Raising a lower bound with T1 and T2 operators, a few at a time: two N–H σ bonds and one lone pair of oxamide with the three bonds at N5 each 24° out of plane

Oxamide (C₂H₄N₂O₂, SMILES NC(=O)C(N)=O, with its heavy atoms numbered from the left), with the three bonds at N5 each 24° out of plane. Bond lengths in Å: N5–H9, N5–H10 1.01. We keep 6 electrons in 5 localized RHF/6-31G orbitals, and freeze the other 40. Filled in the mean field: 1 = σ(N5–H9), 2 = σ(N5–H10), 3 = sp(N5). Empty: 4 = σ*(N5–H9), 5 = σ*(N5–H10).

Let a_p and b_p remove an up and a down electron from orbital p, and E_pq = a_p†a_q + b_p†b_q. Then H = Σ h_pq E_pq + ½ Σ (pq|rs) (E_pq E_rs − δ_qr E_ps) is defined by these rounded integrals, with h_pq = h_qp and (pq|rs) = (qp|rs) = (rs|pq). Any others are set to zero. That can drop small repulsion integrals, apart from their mean field, which we add to h. With that and the rounding, this H is only a model of the active space. Energies are in millihartree.
h11 = −3560, h22 = −3558, h33 = −3225, h44 = −2460, h55 = −2434, h12 = −189, h13 = −128, h14 = −506, h15 = −36, h23 = −137, h24 = −28, h25 = −495, h34 = −42, h35 = −50, h45 = 15
(11|11) = 753, (11|22) = 494, (11|33) = 514, (11|44) = 674, (11|55) = 455, (22|22) = 751, (22|33) = 517, (22|44) = 460, (22|55) = 672, (33|33) = 681, (33|44) = 481, (33|55) = 479, (44|44) = 664, (44|55) = 427, (55|55) = 664
(12|12) = 26, (13|13) = 36, (14|14) = 171, (15|15) = 20, (23|23) = 37, (24|24) = 20, (25|25) = 171, (34|34) = 28, (35|35) = 27, (45|45) = 17
(11|12) = 25, (11|13) = 27, (11|14) = 44, (11|15) = 11, (11|23) = −9, (11|24) = 24, (11|25) = 119, (11|34) = 34, (11|35) = −12, (11|45) = −2, (22|12) = 25, (22|13) = −9, (22|14) = 119, (22|15) = 26, (22|23) = 32, (22|24) = 9, (22|25) = 40, (22|34) = −13, (22|35) = 33, (33|12) = −4, (33|13) = 31, (33|14) = 135, (33|15) = −12, (33|23) = 32, (33|24) = −14, (33|25) = 132, (33|34) = 10, (33|35) = 13, (33|45) = −25, (44|12) = 14, (44|13) = 18, (44|15) = 6, (44|23) = −2, (44|24) = 18, (44|25) = 111, (44|34) = 27, (44|35) = −5, (44|45) = −6, (55|12) = 14, (55|13) = −3, (55|14) = 110, (55|15) = 20, (55|23) = 22, (55|24) = 4, (55|25) = −8, (55|34) = −7, (55|35) = 27, (55|45) = −5
(12|13) = −3, (12|14) = 7, (12|15) = 20, (12|23) = −2, (12|24) = 20, (12|25) = 7, (12|34) = 2, (12|35) = 3, (12|45) = 17, (13|14) = 14, (13|15) = −5, (13|25) = 7, (13|34) = 26, (13|35) = −5, (14|23) = 7, (14|24) = −6, (14|25) = 58, (14|35) = 2, (14|45) = −5, (15|23) = 2, (15|24) = 16, (15|25) = −6, (15|35) = 5, (15|45) = 16, (23|24) = −5, (23|25) = 12, (23|34) = −5, (23|35) = 27, (24|34) = 5, (24|45) = 17, (25|45) = −5, (34|35) = −7, (34|45) = 2, (35|45) = 2

E₀ is the lowest energy of this finite-basis H for 6 electrons with total spin 0. ⟨H⟩ is linear in the moments γ_pq = ⟨E_pq⟩ and Γ(pq|rs) = ⟨E_pq E_rs⟩ − δ_qr γ_ps, the spin-free one- and two-electron reduced density matrices (RDMs). As H is real, we can take the state to be real, with γ_pq = γ_qp and Γ(pq|rs) = Γ(rs|pq) = Γ(qp|sr). Minimizing ⟨H⟩ over all values of the moments that meet a chosen set of necessary conditions is a semidefinite program, and gives a lower bound (the variational 2-RDM method, or bootstrap).

Our operators are the excitations E_pq, the triplet excitations M_pq = √6 b_p†a_q, the singlet pairs S_pq = b_q a_p + b_p a_q, the triplet pairs T_pq = √6 a_q a_p, the hole pairs S† and T†, and c_p = √2 a_p and c†. The square roots only clear fractions. Averaging a state over all directions of its spin leaves γ and Γ unchanged, so we always do so, for trial states too. Then γ and Γ determine the averages of our operators' products, through ⟨a_p†a_q⟩ = γ_pq/2, ⟨a_p†b_r†b_s a_q⟩ = [2Γ(pq|rs) + Γ(ps|rq)]/6 and ⟨a_p†a_r†a_s a_q⟩ = [Γ(pq|rs) − Γ(ps|rq)]/6, and the same with a and b exchanged.

The N-representability conditions that we impose are:
- Sum rules, two for the number of electrons and one for the total spin: Σ γ_pp = 6, Σ_r Γ(pq|rr) = 5γ_pq and Σ_r Γ(pr|rq) = −γ_pq.
- The square O†O has ⟨O†O⟩ ≥ 0 for every real combination O of the operators in a chosen basis, so that their moment matrix ⟨A†B⟩ is positive semidefinite. It has a block for each type of operator, and the constant 1 counts as type E. Complete blocks give the P (S, T), Q (S†, T†) and G (E, M) conditions.

For a cubic operator O, the three-body terms cancel in the anticommutator {O†, O} = O†O + OO†, which we take as its square. So ⟨{O†, O}⟩ ≥ 0 is one more condition on the same moments (Erdahl). Cubic operators in the basis get blocks of their own, with entries ⟨{A†, B}⟩. The blocks Ec and Ma hold the products E_pq c_r (spin 1/2) and M_pq a_r (spin 3/2), and if complete they give the T2 condition. Sc and Ta hold S_pq c_r (spin 1/2) and T_pq a_r (spin 3/2), and give T1. Not all are independent, as S_pq c_r + S_qr c_p + S_rp c_q = 0.

This H is small enough to diagonalize, so we do that first. To make a trial state, we take the main kets of the exact lowest state, and optimize and round their amplitudes. This trial state, which we don't normalize, gives an upper bound. In its kets, pq creates the singlet pair a_p†b_q† + a_q†b_p†, and pp creates a_p†b_p†.
ψ = 1000|11 22 33⟩ − 90|11 33 55⟩ − 90|22 33 44⟩ − 14|11 22 44⟩ − 14|11 22 55⟩ − 13|14 25 33⟩ + 12|12 33 45⟩ − 9|12 33 44⟩ − 9|12 33 55⟩ + 9|33 44 55⟩ − 8|11 33 44⟩ − 8|22 33 55⟩ + 5|11 22 45⟩ − 5|11 23 55⟩ − 4|11 25 33⟩ − 4|13 22 44⟩ − 4|14 22 33⟩ + 3|11 22 35⟩ + 2|11 23 44⟩ + 2|13 22 55⟩ − |11 22 34⟩ + |11 24 33⟩ + |11 44 55⟩ − |14 22 35⟩ + |22 44 55⟩
Its energy is U ≈ −12635.515, and its correlation energy, counted from its first ket, is 37. The orbitals hold 1.98, 1.98, 2.00, 0.02 and 0.02 electrons. By the gap we mean U minus the lower bound, and by a gain or loss a rise or fall of the lower bound. We also use E₀ to judge our progress and decide when to stop.

We start with every linear and quadratic operator in the basis. The bound is then −12636.751.

At each step we look for single operators or small groups that would rule out the current minimizer, and shortlist them, mainly by cheap estimates that use ψ. We try each candidate by solving again, and keep the one that raises the bound most per operator. Those that we show or work through are picked afterwards: the winner, and a sample that favours large gains and violations. Choices are made before rounding, and ties or very near ties are broken arbitrarily. Gains, losses and computed bounds follow from the rounded gaps, so a very small gain or loss shows as zero. Moments, matrix entries, weights and other diagnostics are each rounded from unrounded values, so they can disagree in the last digits, or show as zero when small. Numbers are computed in floating point unless they are called proved. Proved bounds are rounded outwards, and the windows between them come from the printed numbers, as do percentages. By the minimizer we mean the optimal moments, taken near their analytic centre if they aren't unique.

The dual solution is a certificate: it writes ⟨H⟩ as the bound plus nonnegative terms, such as weighted squares. A term's slack is its value in ψ, so the slacks add up to the gap and show where the bound, or ψ, falls short. In a tight certificate, an operator's square can therefore have a large weight only if the operator nearly annihilates ψ. A certificate's split into squares isn't unique, so squares that we quote in different places can come from different splits. In tables, O combines the new operators, and perhaps some already in the basis, so that its square has a negative average at the minimizer.

Step 1. The gap is 1.236. We try 24 candidates, and show 6.
Terms with most slack, taking at most one from each block: the square of E22 − 0.99 E11 + 0.92 E55 − 0.9 E44 + … with weight 50 has 0.42; the square of T14† − 0.88 T25† + 0.22 T35† − 0.21 T34† + … with weight 64 has 0.24.
add | O | ⟨{O†, O}⟩ | in ψ | gain
E12c5, E45c5 | E12c5 + 0.5 E45c5 | −0.0023 | 0.0025 | 0.029
E42c5 | E42c5 | −0.00038 | 0.0022 | 0.001
M11a2, M51a4 | M51a4 − 0.9 M11a2 | −0.0048 | 0.0026 | 0.044
M11a5, M12a4, M22a5 | M11a5 − M22a5 + 0.5 M12a4 | −0.0090 | 0.0050 | 0.109
M41a5, M51a4, M52a5 | M52a5 − 0.8 M51a4 − 0.3 M41a5 | −0.0053 | 0.0019 | 0.357
M51a5, M52a4 | M51a5 + 0.3 M52a4 | −0.0021 | 0.00055 | 0.081
We keep M41a5, M51a4 and M52a5. Since M41a5 takes an electron from the nearly empty σ*(N5–H10), and its adjoint puts an electron into the nearly full σ(N5–H9), both nearly annihilate ψ, and its square averages to only 0.10 there. The new certificate has M41a5 in the square of M52a5 − 0.7 M51a4 − 0.24 M41a5, with weight 125, and its cross terms with M41a5 supply 59 of the coefficient 116 of Γ(14|52) in ⟨H⟩.

Step 2. The gap is 0.879. We try 45 candidates, and show 9.
Terms with most slack: the square of E25 − 0.92 E22 + 0.91 E11 − 0.87 E55 + … with weight 61 has 0.18; the square of M52a5 − 0.7 M51a4 − 0.24 M41a5 with weight 125 has 0.13; the square of T25† − 0.28 T35† + 0.17 T34† + 0.13 T23† + … with weight 80 has 0.08.
(a) For A = E24c1,
⟨{A†, A}⟩ = 2γ22 − Γ(11|22) + Γ(11|44) + 2Γ(24|42) = −0.00041
So O = A has ⟨{O†, O}⟩ = −0.00041, against 0.00090 in ψ.
Adding E24c1 gains 0.002.
(b) The minimizer has Γ(44|44) = 0.0182 (0.0170 in ψ) and Γ(12|54) = −0.0160 (−0.0131 in ψ; coefficient 34 in ⟨H⟩, counting every term with this moment). For A = M42a4 and B = M41a5,
⟨{A†, A}⟩ = 3γ44 − Γ(22|44) − 2Γ(24|42) − 3Γ(44|44) = 0.0071
⟨{A†, B}⟩ = Γ(12|54) − Γ(14|52) = −0.0303, ⟨{B†, B}⟩ = 3γ44 − 2Γ(11|44) + Γ(11|55) − Γ(14|41) − Γ(15|51) − 2Γ(44|55) − Γ(45|54) = 0.094
So O = A + 0.3B has ⟨{O†, O}⟩ = −0.0026, against 0.00051 in ψ.
Adding M42a4 gains 0.075.
Gains from other candidates: M23a5 → 0.030; M31a2 → 0.015; M32a3 → 0.066; M41a4, M51a5 and M52a4 → 0.117; M43a4 → 0.012; M44a5 → 0.011; M53a4 → 0.026.
We keep M42a4, which takes two electrons from σ(N5–H10) and σ*(N5–H9) and puts one into σ*(N5–H9). The new certificate has M42a4 in the square of M42a4 + 0.29 M41a5 + 0.15 M52a5 + 0.03 M51a4, with weight 81.

Step 3. The gap is 0.804. We try 51 candidates, and show 11.
(a) The minimizer has Γ(24|42) = −0.0191 (−0.0184 in ψ; coefficient 20 in ⟨H⟩). For A = E24c1,
⟨{A†, A}⟩ = 2γ22 − Γ(11|22) + Γ(11|44) + 2Γ(24|42) = −0.0014
So O = A has ⟨{O†, O}⟩ = −0.0014, against 0.00090 in ψ.
Adding E24c1 gains 0.030.
(b) The minimizer has Γ(24|42) = −0.0191 (−0.0184 in ψ; coefficient 20 in ⟨H⟩) and Γ(44|44) = 0.0180 (0.0170 in ψ). For A = M21a2 and B = M41a4,
⟨{A†, A}⟩ = 3γ22 − Γ(11|22) − 2Γ(12|21) − 3Γ(22|22) = 0.0005
⟨{A†, B}⟩ = −Γ(22|44) − 2Γ(24|42) = 0.0037, ⟨{B†, B}⟩ = 3γ44 − Γ(11|44) − 2Γ(14|41) − 3Γ(44|44) = 0.0015
So O = A − 0.9B has ⟨{O†, O}⟩ = −0.0049, against 0.00047 in ψ.
Adding M21a2 and M41a4 gains 0.072, and separately they gain 0.006 and 0.009.
(c) The minimizer has γ44 = 0.0198 (0.0189 in ψ) and γ55 = 0.0196 (0.0189 in ψ). For A = S24c5,
⟨{A†, A}⟩ = 4 − 2γ22 − 2γ44 − 2γ55 + 2Γ(22|44) + Γ(22|55) + 2Γ(24|42) + Γ(44|55) = −0.0013
So O = A has ⟨{O†, O}⟩ = −0.0013, against 0.00010 in ψ.
Adding S24c5 gains 0.023.
Gains from other candidates: M11a5 and M22a5 → 0.086; M14a5 → 0.007; M22a5 and M44a5 → 0.098; M23a5 → 0.034; M32a3 → 0.032; M52a3 → 0.034; M53a4 → 0.020; S15c4 → 0.002.
We keep M22a5 and M44a5.

Step 4. The gap is 0.706. We try 48 candidates, and show 8.
Slack in each block or other part of the certificate, leaving out any that rounds to zero: E 0.33, M 0.03, S 0.05, S† 0.08, T† 0.08, Ma 0.14.
The minimizer has Γ(44|44) = 0.0177 (0.0170 in ψ) and Γ(12|54) = −0.0142 (−0.0131 in ψ; coefficient 34 in ⟨H⟩). For A = M42a4, B = M41a5 and C = M41a2,
⟨{A†, A}⟩ = 3γ44 − Γ(22|44) − 2Γ(24|42) − 3Γ(44|44) = 0.008469
⟨{A†, B}⟩ = Γ(12|54) − Γ(14|52) = −0.028370, ⟨{B†, B}⟩ = 3γ44 − 2Γ(11|44) + Γ(11|55) − Γ(14|41) − Γ(15|51) − 2Γ(44|55) − Γ(45|54) = 0.09525
⟨{A†, C}⟩ = Γ(12|24) − Γ(14|22) + 3Γ(14|44) = 0.0258, ⟨{B†, C}⟩ = Γ(11|25) − Γ(12|51) − Γ(24|45) − 2Γ(25|44) = −0.021, ⟨{C†, C}⟩ = 3γ44 + Γ(11|22) − 2Γ(11|44) − Γ(12|21) − Γ(14|41) − 2Γ(22|44) − Γ(24|42) = 5.89
So O = A + 0.3B − 0.003C has ⟨{O†, O}⟩ = −0.000044, against 0.00046 in ψ.
Adding M41a2 gains 0.004.
Other candidates:
add | O | ⟨{O†, O}⟩ | in ψ | gain
M11a2 | M11a2 − 0.6 M51a4 + 0.5 M52a5 | −0.0012 | 0.0011 | 0.019
M21a4 | M21a4 + 0.7 M44a5 | −0.0015 | 0.00011 | 0.049
M32a3 | M52a5 + 0.8 M32a3 + 0.7 M42a4 − 0.5 M51a4 | −0.00068 | 0.00073 | 0.019
M32a4 | M42a4 + 0.3 M41a5 + 0.04 M32a4 | −0.000075 | 0.00059 | 0.004
M33a5 | M52a5 − 0.8 M33a5 − 0.6 M51a4 − 0.2 M41a5 | −0.00043 | 0.00074 | 0.008
M51a2 | M44a5 − 0.9 M22a5 − 0.2 M51a4 + 0.01 M51a2 | −0.00032 | 0.00074 | 0.010
S23c5, S24c5 | S24c5 − 0.5 S23c5 | −0.00030 | 0.00073 | 0.000
We keep M21a4, which takes two electrons from σ(N5–H9) and σ*(N5–H9) and puts one into σ(N5–H10). Since M21a4 puts an electron into the nearly full σ(N5–H10), and its adjoint puts an electron into the nearly full σ(N5–H9), both nearly annihilate ψ, and its square averages to only 0.0008 there. The new certificate has M21a4 in the square of M44a5 + 0.75 M21a4 − 0.51 M22a5 − 0.21 M42a4 + …, with weight 37, and its cross terms with M21a4 supply 27 of the coefficient 34 of Γ(12|45) in ⟨H⟩.

Step 5. The gap is 0.657. We try 50 candidates, and show 4.
Terms with most slack: the square of E22 + 0.93 E55 + 0.89 E14 − 0.76 E11 + … with weight 57 has 0.15; the square of M52a5 − 0.6 M51a4 − 0.5 M42a4 − 0.36 M41a5 + … with weight 88 has 0.07; the square of T14† + 0.95 T25† + 0.14 T24† + 0.13 T15† + … with weight 123 has 0.05.
Gains from some candidates: M11a2 and M21a2 → 0.030; M11a2, M21a2 and M52a4 → 0.065; M23a5 → 0.013; M32a5 → 0.015.
A larger group can help where its members can't. So when progress is slow, we may also add many of a block's operators at once, and repeatedly drop those that the certificate needs least. Of the groups along the way that are small enough for one step (never over 14) and keep over 15% of the gain that the pruning starts with, we take the one that gains most per operator. Blocks that are hardly violated or lack fewer than four operators are left out. A dash means that the operators added gain too little to be worth pruning, or that pruning left no such group. In block Ec the pruning starts from only 64 of the missing operators.
block | lowest eigenvalue if complete | missing operators | gain from all | group left by pruning | its gain | per operator
Ec | −0.0039 | 125 | 0.625 | E11c4, E14c1, E14c3, E15c1, E15c2, E22c4, E23c5, E24c2, E24c3, E25c3, E35c2, E35c3, E41c3, E52c2 | 0.068 | 0.0049
Ma | −0.0042 | 43 | 0.566 | M12a4, M12a5, M13a4, M21a5, M23a5, M31a4, M31a5, M32a4, M32a5, M41a3, M42a3, M51a2, M51a3, M52a3 | 0.298 | 0.021
Sc | −0.0041 | 50 | 0.482 | S11c2, S11c3, S22c1, S22c3, S33c1, S33c2, S44c1, S44c2, S44c3, S55c1, S55c2, S55c3 | 0.211 | 0.018
We keep M11a2, M21a2 and M52a4.

Step 6. The gap is 0.592. We try 47 candidates.
As a check, we then solve for each operator not yet in block Ma, with these gains: M11a3 → 0.004; M11a4 → 0.004; M11a5 → 0.004; M12a3 → 0.001; M12a4 → 0.023; M12a5 → 0.011; M13a4 → 0.005; M13a5 → 0.002; M14a5 → 0.008; M21a3 → 0.011; M21a5 → 0.007; M22a3 → 0.005; M22a4 → 0.005; M23a4 → 0.003; M23a5 → 0.017; M24a5 → 0.041; M31a2 → 0.014; M31a3 → 0.009; M31a4 → 0.008; M31a5 → 0.003; M32a3 → 0.000; M32a4 → 0.009; M32a5 → 0.023; M33a4 → 0.002; M33a5 → 0.004; M34a5 → 0.012; M41a2 → 0.008; M41a3 → 0.007; M41a4 → 0.024; M42a3 → 0.001; M42a5 → 0.013; M43a4 → 0.006; M43a5 → 0.003; M51a2 → 0.021; M51a3 → 0.001; M51a5 → 0.042; M52a3 → 0.018; M53a4 → 0.013; M53a5 → 0.004; M54a5 → 0.007.
The best of these is also the best of our candidates. We keep M51a5, which takes two electrons from σ(N5–H9) and σ*(N5–H10) and puts one into σ*(N5–H10).

Step 7. The gap is 0.550. We try 45 candidates, and show 9.
The minimizer has Γ(22|34) = −0.0029 (−0.0039 in ψ; coefficient −26 in ⟨H⟩) and γ44 = 0.0197 (0.0189 in ψ). For A = S24c5 and B = S23c5,
⟨{A†, A}⟩ = 4 − 2γ22 − 2γ44 − 2γ55 + 2Γ(22|44) + Γ(22|55) + 2Γ(24|42) + Γ(44|55) = 0.00025
⟨{A†, B}⟩ = −2γ34 + 2Γ(22|34) + 2Γ(23|42) + Γ(34|55) = 0.00155, ⟨{B†, B}⟩ = 4 − 2γ22 − 2γ33 − 2γ55 + 2Γ(22|33) + Γ(22|55) + 2Γ(23|32) + Γ(33|55) = 0.0027
So O = A − 0.5B has ⟨{O†, O}⟩ = −0.00063, against 0.00073 in ψ.
Adding S23c5 and S24c5 gains 0.003, though neither helps alone.
Other candidates:
add | O | ⟨{O†, O}⟩ | in ψ | gain
M12a5 | M12a5 + 0.9 M21a2 − 0.6 M51a5 − 0.3 M52a4 | −0.00074 | 0.0010 | 0.008
M23a4 | M51a5 − 0.8 M42a4 + 0.3 M52a4 − 0.22 M41a5 + 0.2 M23a4 | −0.00017 | 0.00049 | 0.013
M24a5 | M51a4 − 0.8 M52a5 + 0.4 M51a5 + 0.2 M41a5 − 0.02 M24a5 | −0.00057 | 0.0010 | 0.035
M32a4 | M42a4 + 0.5 M51a4 + 0.33 M41a5 − 0.1 M21a2 + 0.05 M32a4 | −0.000077 | 0.00063 | 0.006
M32a5 | M11a2 + 0.9 M52a5 − 0.7 M32a5 | −0.0017 | 0.0016 | 0.018
M43a4 | M44a5 + 0.7 M21a4 − 0.5 M22a5 + 0.4 M11a2 − 0.3 M42a4 + 0.2 M43a4 | −0.00011 | 0.00064 | 0.006
M51a2 | M11a2 + 0.9 M52a5 + 0.7 M22a5 − 0.4 M44a5 − 0.01 M51a2 | −0.00076 | 0.00070 | 0.046
M53a5 | M21a4 + M44a5 − 0.4 M22a5 − 0.2 M21a2 − 0.2 M53a5 | −0.00010 | 0.00070 | 0.003
We keep M51a2, which takes two electrons from σ(N5–H9) and σ(N5–H10) and puts one into σ*(N5–H10).

Step 8. The gap is 0.504. We try 44 candidates, and show 10.
Slack by part: E 0.20, M 0.03, S 0.05, S† 0.06, T† 0.04, Ma 0.12.
The minimizer has γ14 = −0.0082 (−0.0068 in ψ; coefficient −1012 in ⟨H⟩) and Γ(15|54) = −0.0006 (0.0000 in ψ; coefficient 32 in ⟨H⟩). For A = M41a4, B = M54a5, C = M11a4 and D = M52a4,
⟨{A†, A}⟩ = 3γ44 − Γ(11|44) − 2Γ(14|41) − 3Γ(44|44) = 0.0026
⟨{A†, B}⟩ = Γ(14|55) + 2Γ(15|54) = −0.00059, ⟨{B†, B}⟩ = 3γ55 − Γ(44|55) − 2Γ(45|54) − 3Γ(55|55) = 0.0020
⟨{A†, C}⟩ = 3γ14 − 3Γ(11|14) − 3Γ(14|44) = −0.0009, ⟨{B†, C}⟩ = Γ(11|55) + 2Γ(15|51) = −0.0022, ⟨{C†, C}⟩ = 3γ11 − 3Γ(11|11) − Γ(11|44) − 2Γ(14|41) = 0.0028
⟨{A†, D}⟩ = −2Γ(12|54) − Γ(14|52) = 0.0144, ⟨{B†, D}⟩ = Γ(24|45) − Γ(25|44) + 3Γ(25|55) = 0.0021, ⟨{C†, D}⟩ = −Γ(11|25) − 2Γ(12|51) = 0.0001, ⟨{D†, D}⟩ = 3γ55 + Γ(22|44) − 2Γ(22|55) − Γ(24|42) − Γ(25|52) − 2Γ(44|55) − Γ(45|54) = 0.097
So O = A + 0.9B + 0.7C − 0.2D has ⟨{O†, O}⟩ = −0.0022, against 0.0012 in ψ.
Adding M11a4, M41a4 and M54a5 gains 0.049, and separately they gain 0.017, 0.006 and 0.016.
Other candidates:
add | O | ⟨{O†, O}⟩ | in ψ | gain
M11a5 | M52a5 + 0.7 M22a5 + 0.3 M11a5 − 0.3 M51a4 − 0.19 M41a5 − 0.004 M51a2 | −0.00012 | 0.00042 | 0.005
M24a5 | M51a4 + 0.7 M42a4 + 0.4 M51a5 + 0.3 M41a5 − 0.02 M24a5 | −0.00037 | 0.0010 | 0.031
M31a2 | M11a2 + 0.8 M52a5 + 0.6 M21a2 + 0.3 M31a2 + 0.3 M51a5 | −0.00032 | 0.00060 | 0.013
M32a5 | M11a2 + 0.9 M52a5 − 0.7 M32a5 | −0.0017 | 0.0016 | 0.014
M41a2 | M42a4 + 0.5 M11a2 + 0.5 M51a4 + 0.4 M41a5 − 0.006 M41a2 | −0.000062 | 0.00050 | 0.005
M43a4 | M42a4 + 0.6 M51a4 + 0.34 M41a5 − 0.1 M21a2 + 0.1 M22a5 − 0.1 M43a4 | −0.000082 | 0.00060 | 0.007
M53a5 | M21a4 + 0.9 M44a5 − 0.4 M22a5 − 0.15 M53a5 + 0.02 M41a5 + 0.005 M51a2 | −0.000059 | 0.00033 | 0.002
M54a5 | M51a5 − 0.8 M54a5 + 0.3 M52a4 − 0.01 M51a2 | −0.00047 | 0.0011 | 0.016
S23c5, S24c5 | S24c5 − 0.5 S23c5 | −0.00051 | 0.00073 | 0.001
We keep M24a5, which takes two electrons from σ*(N5–H9) and σ*(N5–H10) and puts one into σ(N5–H10). To see why M51a5 and M24a5 go together, note that (M51a5)†|14 25 33⟩ = −(M24a5)†|11 22 33⟩ and (M51a5)†|12 33 45⟩ = (M24a5)†|11 22 33⟩. In ψ, |14 25 33⟩, |12 33 45⟩ and |11 22 33⟩ have amplitudes −13, 12 and 1000, so they cancel in the adjoint of M51a5 − 0.025 M24a5. Its square averages to 0.0039 in ψ, against 0.0077 for M51a5 alone.

Step 9. The gap is 0.473. We try 42 candidates, and show 7.
Terms with most slack: the square of E14 + 0.58 E25 + 0.52 E22 − 0.47 E11 + … with weight 90 has 0.09; the square of M52a5 − 0.73 M51a4 − 0.67 M42a4 − 0.38 M41a5 + … with weight 64 has 0.06.
Gains from some candidates: M11a4 → 0.017; M11a4 and M54a5 → 0.023; M12a4 → 0.018; M32a5 → 0.012; M53a4 → 0.015; M53a5 → 0.002; S13c4, S15c4 and S35c4 → 0.003.
We again add many operators at once and prune them. In block Ec the pruning starts from only 64 of the missing operators.
block | lowest eigenvalue if complete | missing operators | gain from all | group left by pruning | its gain | per operator
Ec | −0.0027 | 125 | 0.441 | E11c4, E12c4, E14c1, E15c2, E21c4, E24c2, E41c1, E45c5, E52c2, E54c4, E55c4 | 0.033 | 0.0030
Ma | −0.0026 | 37 | 0.382 | M12a4, M12a5, M13a4, M21a5, M23a5, M31a4, M32a5, M41a2, M41a3, M42a3, M51a3, M52a3 | 0.210 | 0.018
Sc | −0.0027 | 50 | 0.316 | S11c2, S11c3, S11c4, S22c1, S22c3, S23c1, S33c1, S33c2, S44c1, S44c2, S44c3, S55c1, S55c2, S55c3 | 0.176 | 0.013
We keep M12a4, which takes two electrons from σ(N5–H10) and σ*(N5–H9) and puts one into σ(N5–H9).
Along the way we also measured M12a4, M21a5 and M52a3 together, which would have gained 0.056. That is more per operator than our choice, but we passed them over for gaining too little in all.

Step 10. The gap is 0.455. We try 42 candidates, and show 12.
(a) The minimizer has γ35 = 0.015 (0.006 in ψ; coefficient −100 in ⟨H⟩) and Γ(11|35) = 0.030 (0.012 in ψ; coefficient −24 in ⟨H⟩). For A = M11a2, B = M52a5 and C = M32a5,
⟨{A†, A}⟩ = 3γ11 − 3Γ(11|11) − Γ(11|22) − 2Γ(12|21) = 0.0021
⟨{A†, B}⟩ = Γ(11|55) + 2Γ(15|51) = −0.00216, ⟨{B†, B}⟩ = 3γ55 − Γ(22|55) − 2Γ(25|52) − 3Γ(55|55) = 0.0025
⟨{A†, C}⟩ = Γ(11|35) + 2Γ(13|51) = 0.0012, ⟨{B†, C}⟩ = 3γ35 − 2Γ(22|35) − Γ(23|52) − 3Γ(35|55) = 0.0010, ⟨{C†, C}⟩ = 3γ33 − 2Γ(22|33) + Γ(22|55) − Γ(23|32) − Γ(25|52) − 2Γ(33|55) − Γ(35|53) = 0.0028
So O = A + 0.9B − 0.6C has ⟨{O†, O}⟩ = −0.0013, against 0.0013 in ψ.
Adding M32a5 gains 0.014.
(b) The minimizer has Γ(12|54) = −0.0141 (−0.0131 in ψ; coefficient 34 in ⟨H⟩). For A = M22a5, B = M12a4, C = M21a5 and D = M51a2,
⟨{A†, A}⟩ = 3γ22 − 3Γ(22|22) − Γ(22|55) − 2Γ(25|52) = 0.00302
⟨{A†, B}⟩ = −2Γ(12|54) − Γ(14|52) = 0.01450, ⟨{B†, B}⟩ = 3γ11 − 2Γ(11|22) − 2Γ(11|44) − Γ(12|21) − Γ(14|41) + Γ(22|44) − Γ(24|42) = 0.0953
⟨{A†, C}⟩ = −3Γ(12|22) + Γ(12|55) − Γ(15|52) = −0.00088, ⟨{B†, C}⟩ = 0, ⟨{C†, C}⟩ = 3γ22 − 2Γ(11|22) + Γ(11|55) − Γ(12|21) − Γ(15|51) − 2Γ(22|55) − Γ(25|52) = 0.096
⟨{A†, D}⟩ = 3Γ(15|25) = 0.0512, ⟨{B†, D}⟩ = 3Γ(14|15) = 0.006, ⟨{C†, D}⟩ = −3Γ(25|25) = 0.537, ⟨{D†, D}⟩ = 3γ55 + Γ(11|22) − 2Γ(11|55) − Γ(12|21) − Γ(15|51) − 2Γ(22|55) − Γ(25|52) = 5.89
So O = A − 0.15B + 0.1C − 0.02D has ⟨{O†, O}⟩ = −0.00021, against 0.00022 in ψ.
Adding M21a5 gains 0.027.
Gains from other candidates: M11a5 and M21a5 → 0.042; M11a5, M21a5 and M53a5 → 0.048; M12a3 → 0.004; M12a5 → 0.010; M23a5 → 0.006; M31a3 → 0.007; M34a5 → 0.014; M42a5 → 0.015; M53a5 → 0.003; S23c5 and S24c5 → 0.001.
We keep M21a5, which takes two electrons from σ(N5–H9) and σ*(N5–H10) and puts one into σ(N5–H10).

Step 11. The gap is 0.428. We try 42 candidates, and show 9.
add | O | ⟨{O†, O}⟩ | in ψ | gain
M11a4 | M11a2 + 0.9 M11a4 + 0.6 M42a4 + 0.3 M41a5 − 0.14 M21a5 | −0.00052 | 0.0010 | 0.007
M21a3 | M21a4 − 0.5 M21a2 + 0.5 M44a5 + 0.1 M21a3 + 0.06 M52a4 | −0.00014 | 0.00041 | 0.014
M21a3, M31a2, M32a5 | M11a2 + 0.8 M52a5 + 0.5 M31a2 − 0.5 M32a5 + 0.1 M21a3 | −0.0023 | 0.0014 | 0.051
M31a2 | M11a2 + 0.9 M52a5 + 0.3 M31a2 | −0.00033 | 0.00074 | 0.016
M32a5 | M11a2 + 0.9 M52a5 − 0.6 M32a5 | −0.0011 | 0.0013 | 0.010
M33a5 | M22a5 + 0.5 M33a5 − 0.15 M12a4 + 0.11 M21a5 − 0.02 M51a2 | −0.00014 | 0.00012 | 0.015
M41a4 | M11a2 − 0.8 M51a4 + 0.7 M41a4 + 0.6 M52a5 + 0.017 M24a5 | −0.00023 | 0.00080 | 0.007
M53a4 | M51a4 + 0.8 M42a4 + 0.3 M41a5 − 0.1 M53a4 − 0.08 M52a4 − 0.01 M24a5 | −0.00021 | 0.0010 | 0.013
M53a5 | M44a5 + 0.6 M21a4 − 0.1 M12a4 − 0.1 M53a5 − 0.06 M42a4 | −0.000076 | 0.00013 | 0.004
We keep M21a3, M31a2 and M32a5.

Step 12. The gap is 0.377. We try 38 candidates, and show 12.
Slack by part: E 0.139, M 0.015, S 0.039, S† 0.050, T† 0.036, Ma 0.098.
(a) The minimizer has Γ(23|42) = 0.0028 (0.0019 in ψ; coefficient −10 in ⟨H⟩) and γ44 = 0.0195 (0.0189 in ψ). For A = S24c5 and B = S23c5,
⟨{A†, A}⟩ = 4 − 2γ22 − 2γ44 − 2γ55 + 2Γ(22|44) + Γ(22|55) + 2Γ(24|42) + Γ(44|55) = 0.00049
⟨{A†, B}⟩ = −2γ34 + 2Γ(22|34) + 2Γ(23|42) + Γ(34|55) = 0.00133, ⟨{B†, B}⟩ = 4 − 2γ22 − 2γ33 − 2γ55 + 2Γ(22|33) + Γ(22|55) + 2Γ(23|32) + Γ(33|55) = 0.00296
So O = A − 0.4B has ⟨{O†, O}⟩ = −0.00010, against 0.00050 in ψ.
Adding S23c5 and S24c5 gains 0.000.
(b) The minimizer has Γ(12|54) = −0.0139 (−0.0131 in ψ; coefficient 34 in ⟨H⟩). For A = M11a5, B = M12a4, C = M21a5 and D = M51a2,
⟨{A†, A}⟩ = 3γ11 − 3Γ(11|11) − Γ(11|55) − 2Γ(15|51) = 0.00870
⟨{A†, B}⟩ = Γ(12|54) − Γ(14|52) = −0.02759, ⟨{B†, B}⟩ = 3γ11 − 2Γ(11|22) − 2Γ(11|44) − Γ(12|21) − Γ(14|41) + Γ(22|44) − Γ(24|42) = 0.0953
⟨{A†, C}⟩ = 3γ12 − 3Γ(11|12) − 2Γ(12|55) − Γ(15|52) = 0.00037, ⟨{B†, C}⟩ = 0, ⟨{C†, C}⟩ = 3γ22 − 2Γ(11|22) + Γ(11|55) − Γ(12|21) − Γ(15|51) − 2Γ(22|55) − Γ(25|52) = 0.096
⟨{A†, D}⟩ = −3Γ(15|25) = −0.0520, ⟨{B†, D}⟩ = 3Γ(14|15) = 0.004, ⟨{C†, D}⟩ = −3Γ(25|25) = 0.536, ⟨{D†, D}⟩ = 3γ55 + Γ(11|22) − 2Γ(11|55) − Γ(12|21) − Γ(15|51) − 2Γ(22|55) − Γ(25|52) = 5.89
So O = A + 0.3B − 0.1C + 0.02D has ⟨{O†, O}⟩ = −0.00021, against 0.00030 in ψ.
Adding M11a5 gains 0.022.
Gains from other candidates: M11a4 → 0.005; M12a5 → 0.005; M22a3 → 0.001; M22a4 → 0.004; M23a4 → 0.008; M23a4 and M31a4 → 0.013; M32a4 → 0.005; M33a5 → 0.022; M34a5 → 0.020; M53a4 → 0.005.
We keep M11a5, which takes two electrons from σ(N5–H9) and σ*(N5–H10) and puts one into σ(N5–H9).

Step 13. The gap is 0.355. We try 36 candidates, and show 9.
add | O | ⟨{O†, O}⟩ | in ψ | gain
M12a5 | M12a5 − 0.5 M11a2 − 0.4 M52a5 + 0.1 M21a5 | −0.00054 | 0.00015 | 0.007
M12a5, M31a5, M42a5 | M12a5 − 0.2 M42a5 + 0.1 M21a5 + 0.05 M31a5 | −0.00035 | 0.00018 | 0.040
M13a4 | M21a4 + 0.07 M12a4 + 0.06 M13a4 | −0.000062 | 0.00014 | 0.009
M23a4, M31a4 | M21a2 − 0.6 M51a5 + 0.5 M31a4 − 0.4 M23a4 − 0.3 M52a4 − 0.1 M21a3 | −0.00042 | 0.0012 | 0.009
M31a3 | M21a4 + 0.7 M21a2 + 0.7 M31a3 + 0.4 M51a5 + 0.07 M12a4 | −0.000071 | 0.00014 | 0.006
M34a5 | M42a4 + 0.5 M51a4 + 0.32 M41a5 − 0.3 M21a4 + 0.1 M31a2 + 0.006 M34a5 | −0.000070 | 0.00049 | 0.020
M41a2 | M11a2 + 0.5 M52a5 + 0.2 M31a2 + 0.07 M21a3 + 0.07 M41a5 − 0.005 M41a2 | −0.000044 | 0.00021 | 0.009
M42a5 | M44a5 − 0.8 M42a5 − 0.7 M51a5 − 0.3 M32a5 − 0.26 M52a4 − 0.15 M12a4 | −0.00054 | 0.0011 | 0.012
S14c2, S22c5, S33c5 | S22c5 − 0.2 S14c2 − 0.2 S33c5 | −0.00078 | 0.00089 | 0.017
We keep M34a5, which takes two electrons from σ*(N5–H9) and σ*(N5–H10) and puts one into sp(N5).

Step 14. The gap is 0.335. We try 34 candidates, and show 7.
add | O | ⟨{O†, O}⟩ | in ψ | gain
M11a4 | M42a4 − 0.9 M51a5 + 0.6 M11a4 + 0.3 M41a5 − 0.25 M52a4 − 0.1 M21a5 | −0.00018 | 0.00063 | 0.005
M12a3 | M21a2 + 0.6 M31a2 − 0.2 M12a3 − 0.14 M52a4 + 0.01 M34a5 | −0.00055 | 0.00075 | 0.020
M12a5 | M12a5 + 0.07 M21a5 | −0.00032 | 0.00010 | 0.008
M13a4 | M21a4 + 0.07 M12a4 + 0.05 M13a4 | −0.000074 | 0.00011 | 0.008
M42a5 | M44a5 − 0.9 M42a5 − 0.7 M51a5 − 0.3 M52a4 − 0.15 M12a4 + 0.01 M34a5 | −0.00062 | 0.0013 | 0.018
M54a5 | M54a5 − 0.5 M51a5 − 0.14 M52a4 + 0.13 M21a5 − 0.004 M34a5 | −0.00027 | 0.00026 | 0.009
S14c2, S22c5, S33c5 | S22c5 − 0.2 S14c2 − 0.2 S33c5 | −0.00082 | 0.00089 | 0.018
We keep M12a3, which takes two electrons from σ(N5–H10) and sp(N5) and puts one into σ(N5–H9).

Steps 15 to 25, showing only what we keep:
step | gap | add | O | ⟨{O†, O}⟩ | in ψ | gain
15 | 0.315 | M42a5 | M44a5 − 0.7 M42a5 − 0.6 M51a5 − 0.2 M52a4 − 0.15 M12a4 | −0.00039 | 0.00084 | 0.019
16 | 0.296 | M12a5 | M12a5 − 0.4 M11a2 − 0.4 M52a5 + 0.1 M21a5 | −0.00077 | 0.00012 | 0.023
17 | 0.273 | M14a5 | M42a5 + M44a5 + 0.4 M42a4 − 0.1 M12a4 + 0.08 M52a4 + 0.02 M14a5 | −0.00054 | 0.0012 | 0.018
18 | 0.255 | M52a3 | M22a5 − 0.4 M11a5 − 0.26 M12a4 + 0.15 M21a5 − 0.026 M51a2 + 0.006 M52a3 | −0.00010 | 0.00010 | 0.013
19 | 0.242 | M43a5 | (no short one found with round coefficients and a sizeable violation) | – | – | 0.013
20 | 0.229 | M54a5 | M54a5 − 0.8 M51a5 − 0.4 M42a5 − 0.3 M52a4 + 0.1 M21a5 | −0.00059 | 0.00052 | 0.012
21 | 0.217 | M23a4 | (no short one found with round coefficients and a sizeable violation) | – | – | 0.011
22 | 0.206 | M13a4, M23a5, M31a4 | M31a4 − 0.8 M23a5 − 0.4 M23a4 + 0.2 M13a4 − 0.07 M52a3 | −0.00054 | 0.00060 | 0.031
23 | 0.175 | M11a4, M41a4 | M41a4 − 0.9 M21a2 + 0.8 M11a4 − 0.1 M21a5 − 0.06 M13a4 + 0.06 M21a3 | −0.00029 | 0.00071 | 0.022
24 | 0.153 | M41a2, M41a3, M42a3 | (no short one found with round coefficients and a sizeable violation) | – | – | 0.030
25 | 0.123 | M32a4, M51a3 | (no short one found with round coefficients and a sizeable violation) | – | – | 0.017

With 38 operators added, the bound is −12635.621 and the gap is 0.106. We stop here, because little is left to gain in this way.

Gains from completing one block: Ec → 0.074; Ma → 0.015; Sc → 0.014; Ta → 0.000.
Completing every cubic block would leave a gap of 0.031.

To see which of the first 18 choices still matter, we take each out of the final basis in turn:
operators | gain when added | loss if removed now
M41a5, M51a4, M52a5 | 0.357 | 0.017
M42a4 | 0.075 | 0.004
M22a5, M44a5 | 0.098 | 0.042
M21a4 | 0.049 | 0.027
M11a2, M21a2, M52a4 | 0.065 | 0.021
M51a5 | 0.042 | 0.004
M51a2 | 0.046 | 0.031
M24a5 | 0.031 | 0.009
M12a4 | 0.018 | 0.015
M21a5 | 0.027 | 0.008
M21a3, M31a2, M32a5 | 0.051 | 0.039
M11a5 | 0.022 | 0.010
M34a5 | 0.020 | 0.006
M12a3 | 0.020 | 0.006
M42a5 | 0.019 | 0.008
M12a5 | 0.023 | 0.028
M14a5 | 0.018 | 0.009
M52a3 | 0.013 | 0.031

The sum-of-squares certificate for the conditions that we chose, rounded to rational numbers and verified in exact arithmetic, proves E₀ ≥ −12635.622. These are some of its main squares:
weight | operator | slack
177 | E14 + 0.96 E25 + 0.13 E41 + 0.19 + … | 0.040
173 | M21a2 + 0.35 M41a4 + 0.23 M11a2 + 0.23 M44a5 + … | 0.004
114 | M11a4 − 0.78 M11a5 − 0.4 M54a5 − 0.39 M32a5 + … | 0.006
98 | M12a5 − 0.3 M21a4 + 0.24 M23a5 + 0.22 M11a5 + … | 0.004
93 | M54a5 + 0.37 M11a5 − 0.35 M44a5 + 0.3 M52a5 + … | 0.004
52 | M22a5 − 0.57 M31a4 − 0.51 M13a4 + 0.48 M52a5 + … | 0.004
Note that E14|22 33 44⟩ = E41|11 22 33⟩. These kets have amplitudes −90 and 1000 in ψ, so they cancel in E14 + 0.09 E41. Its square averages to 0.0031 in ψ, against 0.019 for E14 alone.

With the trial state, we have proved −12635.622 ≤ E₀ ≤ −12635.514, a window of 0.108, or 0.29% of ψ's correlation energy. Our earlier diagonalization gave E₀ ≈ −12635.545, so the lower bound is off by 0.077 and the upper by 0.031.